A rank-one comparison for the transverse-field Ising model on a graph of six sites and eight bonds

Each site has a spin ½ with Pauli matrices X, Y, Z, and a string is a product of these. Enclose the lowest eigenvalue E₀ of
  (a) H = Z₁Z₂ + Z₁Z₃ + Z₁Z₄ + Z₂Z₃ + Z₂Z₄ + Z₃Z₄ + Z₄Z₅ + Z₅Z₆ − 4X₁ − 4X₂ − 4X₃ − 4X₄ − 3X₅ − 4X₆
  (b) H = −2Z₁Z₂ − Z₁Z₃ − 2Z₁Z₄ − Z₂Z₃ − 2Z₂Z₄ − Z₃Z₄ − Z₄Z₅ − 2Z₅Z₆ − 5X₁ − 5X₂ − 5X₃ − 5X₄ − 6X₅ − 6X₆
  (c) H = −2Z₁Z₂ − 2Z₁Z₃ − Z₁Z₄ − 2Z₂Z₃ − Z₂Z₄ − Z₃Z₄ − Z₄Z₅ − 2Z₅Z₆ − 3X₁ − 3X₂ − 3X₃ − 3X₄ − 3X₅ − 3X₆

Bounds, including intermediate ones, are rounded outwards (lower ones down, upper ones up). Percentages come from the rounded numbers as printed.

(a) Write H = T + V, with T the field. Flipping all spins changes neither. In the Z basis and in binary order from all up, with the first spin kept up, V = 8, 6, 4, 6, 0, −2, 0, 2, 2, 0, −2, 0, −2, −4, −2, 0, 2, 0, −2, 0, −2, −4, −2, 0, 0, −2, −4, −2, 0, −2, 0, 2. Adding the two minima gives E₀ ≥ −23 − 4 = −27.

By Perron–Frobenius the ground state is even under that flip, and an even excitation of T's ground state φ reverses at least two X's. In the even sector, T's lowest level is −23 and its next is Δ = 2(3 + 4) = 14 higher, so there T ≥ −9 − 14|φ⟩⟨φ|. With D = V + 14.49, this gives H + 23.49 ≥ D − Δ|φ⟩⟨φ|. As D is positive, the right side is nonnegative just when ⟨φ|D⁻¹|φ⟩ ≤ 1/Δ, and φ weights all configurations equally. Counting equal values of V together, 32⟨φ|D⁻¹|φ⟩ is
  3/10.49 + 10/12.49 + 11/14.49 + 4/16.49 + 1/18.49 + 2/20.49 + 1/22.49 ≤ 2.2845 ≤ 32/14,
which proves E₀ ≥ −23.49.

For an upper bound, take these blocks side by side (unnormalized, with Z = 1 on ↑):
  3|↑↑↑⟩ + 4|↑↑↓⟩ + 4|↑↓↑⟩ + 4|↑↓↓⟩ + 4|↓↑↑⟩ + 4|↓↑↓⟩ + 4|↓↓↑⟩ + 3|↓↓↓⟩ on sites 1, 2 and 3, with ⟨X₁⟩ = ⟨X₂⟩ = ⟨X₃⟩ = 56/57, ⟨Z₁⟩ = ⟨Z₂⟩ = ⟨Z₃⟩ = 0, ⟨Z₁Z₂⟩ = ⟨Z₁Z₃⟩ = ⟨Z₂Z₃⟩ = −7/57
  5|↑↑↑⟩ + 6|↑↑↓⟩ + 7|↑↓↑⟩ + 6|↑↓↓⟩ + 6|↓↑↑⟩ + 7|↓↑↓⟩ + 6|↓↓↑⟩ + 5|↓↓↓⟩ on sites 4, 5 and 6, with ⟨X₄⟩ = ⟨X₆⟩ = 72/73, ⟨Z₄⟩ = 0, ⟨X₅⟩ = 71/73, ⟨Z₄Z₅⟩ = ⟨Z₅Z₆⟩ = −12/73
A term's mean is the product of its parts' means in the blocks. This gives ⟨H⟩ = −7/57 − 7/57 − 7/57 − 12/73 − 12/73 − 4·(56/57) − 4·(56/57) − 4·(56/57) − 4·(72/73) − 3·(71/73) − 4·(72/73) ≤ −23.2948.

Hence −23.49 ≤ E₀ ≤ −23.2948, a gap of 66% of the trial energy's depth below the lowest level of the field alone (at −23). Numerically (uncertified) E₀ ≈ −23.4422, so the upper bound has 76% of the slack.

(b) Now V = −12, −8, −6, −10, 0, 4, 2, −2, −6, −2, 0, −4, 2, 6, 4, 0, −2, 2, 4, 0, 2, 6, 4, 0, 0, 4, 6, 2, 0, 4, 2, −2. Adding the two minima gives E₀ ≥ −32 − 12 = −44.

In the even sector, T's lowest level is −32 and its next is Δ = 2(5 + 5) = 20 higher, so there T ≥ −12 − 20|φ⟩⟨φ|. With D = V + 21.31, this gives H + 33.31 ≥ D − Δ|φ⟩⟨φ|. Then 32⟨φ|D⁻¹|φ⟩ is
  1/9.31 + 1/11.31 + 1/13.31 + 2/15.31 + 1/17.31 + 4/19.31 + 7/21.31 + 6/23.31 + 6/25.31 + 3/27.31 ≤ 1.5994 ≤ 32/20,
which proves E₀ ≥ −33.31.

For an upper bound, take these blocks side by side:
  3|↑↑↑⟩ + 2|↑↑↓⟩ + 2|↑↓↑⟩ + 2|↑↓↓⟩ + 2|↓↑↑⟩ + 2|↓↑↓⟩ + 2|↓↓↑⟩ + 3|↓↓↓⟩ on sites 1, 2 and 4, with ⟨X₁⟩ = ⟨X₂⟩ = ⟨X₄⟩ = 20/21, ⟨Z₁⟩ = ⟨Z₂⟩ = ⟨Z₄⟩ = 0, ⟨Z₁Z₂⟩ = ⟨Z₁Z₄⟩ = ⟨Z₂Z₄⟩ = 5/21
  |↑⟩ + |↓⟩ on site 3, with ⟨X₃⟩ = 1, ⟨Z₃⟩ = 0
  5|↑↑⟩ + 4|↑↓⟩ + 4|↓↑⟩ + 5|↓↓⟩ on sites 5 and 6, with ⟨X₅⟩ = ⟨X₆⟩ = 40/41, ⟨Z₅⟩ = 0, ⟨Z₅Z₆⟩ = 9/41
This gives ⟨H⟩ = −2·(5/21) − 2·(5/21) − 2·(5/21) − 2·(9/41) − 5·(20/21) − 5·(20/21) − 5 − 5·(20/21) − 6·(40/41) − 6·(40/41) = −9431/287 ≤ −32.8606.

Hence −33.31 ≤ E₀ ≤ −32.8606, a gap of 52% of the trial energy's depth below the lowest level of the field alone (at −32). Numerically E₀ ≈ −33.2109, so the upper bound has 78% of the slack.

(c) Now V = −12, −8, −6, −10, −4, 0, −2, −6, −2, 2, 4, 0, 2, 6, 4, 0, −2, 2, 4, 0, 2, 6, 4, 0, 0, 4, 6, 2, 0, 4, 2, −2. Adding the two minima gives E₀ ≥ −18 − 12 = −30.

In the even sector, T's lowest level is −18 and its next is Δ = 2(3 + 3) = 12 higher, so there T ≥ −6 − 12|φ⟩⟨φ|. With D = V + 14.72, this gives H + 20.72 ≥ D − Δ|φ⟩⟨φ|. Then 32⟨φ|D⁻¹|φ⟩ is
  1/2.72 + 1/4.72 + 1/6.72 + 2/8.72 + 1/10.72 + 4/12.72 + 7/14.72 + 6/16.72 + 6/18.72 + 3/20.72 ≤ 2.6652 ≤ 32/12,
which proves E₀ ≥ −20.72.

For an upper bound, take these blocks side by side:
  6|↑↑↑⟩ + 2|↑↑↓⟩ + 2|↑↓↑⟩ + |↑↓↓⟩ + 2|↓↑↑⟩ + |↓↑↓⟩ + |↓↓↑⟩ + 2|↓↓↓⟩ on sites 1, 2 and 3, with ⟨X₁⟩ = ⟨X₂⟩ = ⟨X₃⟩ = 36/55, ⟨Z₁⟩ = ⟨Z₂⟩ = ⟨Z₃⟩ = ⟨Z₁Z₂⟩ = ⟨Z₁Z₃⟩ = ⟨Z₂Z₃⟩ = 7/11
  6|↑↑↑⟩ + 4|↑↑↓⟩ + 3|↑↓↑⟩ + 4|↑↓↓⟩ + 3|↓↑↑⟩ + 2|↓↑↓⟩ + 2|↓↓↑⟩ + 3|↓↓↓⟩ on sites 4, 5 and 6, with ⟨X₄⟩ = 88/103, ⟨Z₄⟩ = 51/103, ⟨X₅⟩ = 92/103, ⟨X₆⟩ = 96/103, ⟨Z₄Z₅⟩ = 27/103, ⟨Z₅Z₆⟩ = 37/103
This gives ⟨H⟩ = −2·(7/11) − 2·(7/11) − (7/11)·(51/103) − 2·(7/11) − (7/11)·(51/103) − (7/11)·(51/103) − 27/103 − 2·(37/103) − 3·(36/55) − 3·(36/55) − 3·(36/55) − 3·(88/103) − 3·(92/103) − 3·(96/103) ≤ −19.6737.

Hence −20.72 ≤ E₀ ≤ −19.6737, a gap of 63% of the trial energy's depth below the lowest level of the field alone (at −18). Numerically E₀ ≈ −20.3583, so the upper bound has 65% of the slack.